A characteristic polynomial for two bosons and an impurity on a tetrahedron

The bonds ⟨ij⟩ are 1–2, 1–3, 1–4, 2–3, 2–4, 3–4. Two bosons hop with amplitude −t and an impurity with −t′. Two bosons on one site have energy U, and each boson on the impurity's site adds V. Enclose the lowest eigenvalue E₀ for
  (a) t = 3; t′ = 1; U = −2; V = −1
  (b) t = 2; t′ = 2; U = 6; V = 3
  (c) t = 1; t′ = 3; U = −2; V = 6

Bounds are rounded outwards (lower ones down, upper ones up). Percentages come from the rounded numbers as printed.

(a) Let ψ depend on the particles' sites, in the order named. No off-diagonal element is positive, so by Perron–Frobenius some ground state is nonnegative and has every symmetry. Up to the site permutations (1 2 3 4) and (1 2), and exchanging the bosons, the amplitudes (with their weights) are ψ₁ on [1,1,1] (4), ψ₂ on [1,1,2] (12), ψ₃ on [1,2,1] (24), ψ₄ on [1,2,3] (24). The weight w counts the configurations that share an amplitude. H is symmetric for the squared norm Σ wψ², and ⟨H⟩ = Σ wψ(Hψ)/Σ wψ². On the amplitudes, H acts as
  (Hψ)₁ = −4ψ₁ − 3ψ₂ − 18ψ₃
  (Hψ)₂ = −ψ₁ − 4ψ₂ − 6ψ₃ − 12ψ₄
  (Hψ)₃ = −3ψ₁ − 3ψ₂ − 8ψ₃ − 8ψ₄
  (Hψ)₄ = −6ψ₂ − 8ψ₃ − 7ψ₄
The sums of the principal minors, size by size, are −4 − 4 − 8 − 7 = −23; 13 − 22 + 28 + 14 − 44 − 8 = −19; 76 + 197 + 410 + 158 = 841; 796. So q(x) = det(x − H) = x⁴ + 23x³ − 19x² − 841x + 796.

Expand about a whole number just below the spectrum: q(−23 + u) = u⁴ − 69u³ + 1568u² − 12134u + 10088. The roots u are real because H is Hermitian, and positive because the signs alternate. With cₖ the coefficient of uᵏ, Σ 1/u = −c₁/c₀ and Σ 1/u² = (c₁² − 2c₀c₂)/c₀², and each sum exceeds the term of the lowest root. Σ 1/u = 6067/5044 gives E₀ ≥ −22.1687 (Newton's step), and Σ 1/u² = (12134² − 2·10088·1568)/10088² gives E₀ ≥ −23 + 10088/√115597988 ≥ −22.0618. The quotient of the sums is a weighted mean of the roots, so E₀ ≤ −23 + 12134·10088/115597988 ≤ −21.9410. The trial state ψ = (9, 8, 8, 7) has Hψ = (−204, −173, −171, −161) and ⟨H⟩ = (−7344 − 16608 − 32832 − 27048)/(324 + 768 + 1536 + 1176) = −6986/317 ≤ −22.0378.

Hence −22.0618 ≤ E₀ ≤ −22.0378, a gap of 0.13% of the trial energy's depth below the best unsymmetrized configuration (at −4). Numerically (uncertified) E₀ ≈ −22.0588, so the upper bound has 88% of the slack.

(b) Now
  (Hψ)₁ = 12ψ₁ − 6ψ₂ − 12ψ₃
  (Hψ)₂ = −2ψ₁ + 2ψ₂ − 4ψ₃ − 8ψ₄
  (Hψ)₃ = −2ψ₁ − 2ψ₂ − 3ψ₃ − 8ψ₄
  (Hψ)₄ = −4ψ₂ − 8ψ₃ − 6ψ₄
The minors add to 12 + 2 − 3 − 6 = 5; 12 − 60 − 72 − 14 − 44 − 46 = −224; −276 − 456 − 408 − 204 = −1344; −1800. So q(x) = x⁴ − 5x³ − 224x² + 1344x − 1800.

Now q(−16 + u) = u⁴ − 69u³ + 1552u² − 11712u + 5368. Σ 1/u = 24/11 gives E₀ ≥ −15.5417, and Σ 1/u² = (11712² − 2·5368·1552)/5368² gives E₀ ≥ −16 + 5368/√120508672 ≥ −15.5111. Their quotient gives E₀ ≤ −16 + 11712·5368/120508672 ≤ −15.4782. The trial state ψ = (3, 4, 5, 6) has Hψ = (−48, −66, −77, −92) and ⟨H⟩ = (−576 − 3168 − 9240 − 13248)/(36 + 192 + 600 + 864) = −2186/141 ≤ −15.5035.

Hence −15.5111 ≤ E₀ ≤ −15.5035, a gap of 0.049% of the trial energy's depth below the best unsymmetrized configuration (at 0). Numerically E₀ ≈ −15.51062, so the upper bound has 94% of the slack.

(c) Now
  (Hψ)₁ = 10ψ₁ − 9ψ₂ − 6ψ₃
  (Hψ)₂ = −3ψ₁ − 8ψ₂ − 2ψ₃ − 4ψ₄
  (Hψ)₃ = −ψ₁ − ψ₂ + ψ₃ − 8ψ₄
  (Hψ)₄ = −2ψ₂ − 8ψ₃ − 5ψ₄
The minors add to 10 − 8 + 1 − 5 = −2; −107 + 4 − 50 − 10 + 32 − 69 = −200; −115 + 455 − 660 + 490 = 170; 6175. So q(x) = x⁴ + 2x³ − 200x² − 170x + 6175.

Now q(−14 + u) = u⁴ − 54u³ + 892u² − 4370u + 2283. Σ 1/u = 4370/2283 gives E₀ ≥ −13.4776, and Σ 1/u² = (4370² − 2·2283·892)/2283² gives E₀ ≥ −14 + 2283/√15024028 ≥ −13.4111. Their quotient gives E₀ ≤ −14 + 4370·2283/15024028 ≤ −13.3359. The trial state ψ = (2, 4, 2, 3) has Hψ = (−28, −54, −28, −39) and ⟨H⟩ = (−224 − 2592 − 1344 − 2808)/(16 + 192 + 96 + 216) = −67/5 = −13.4.

Hence −13.4111 ≤ E₀ ≤ −13.4, a gap of 0.097% of the trial energy's depth below the best unsymmetrized configuration (at −2). Numerically E₀ ≈ −13.4087, so the upper bound has 78% of the slack.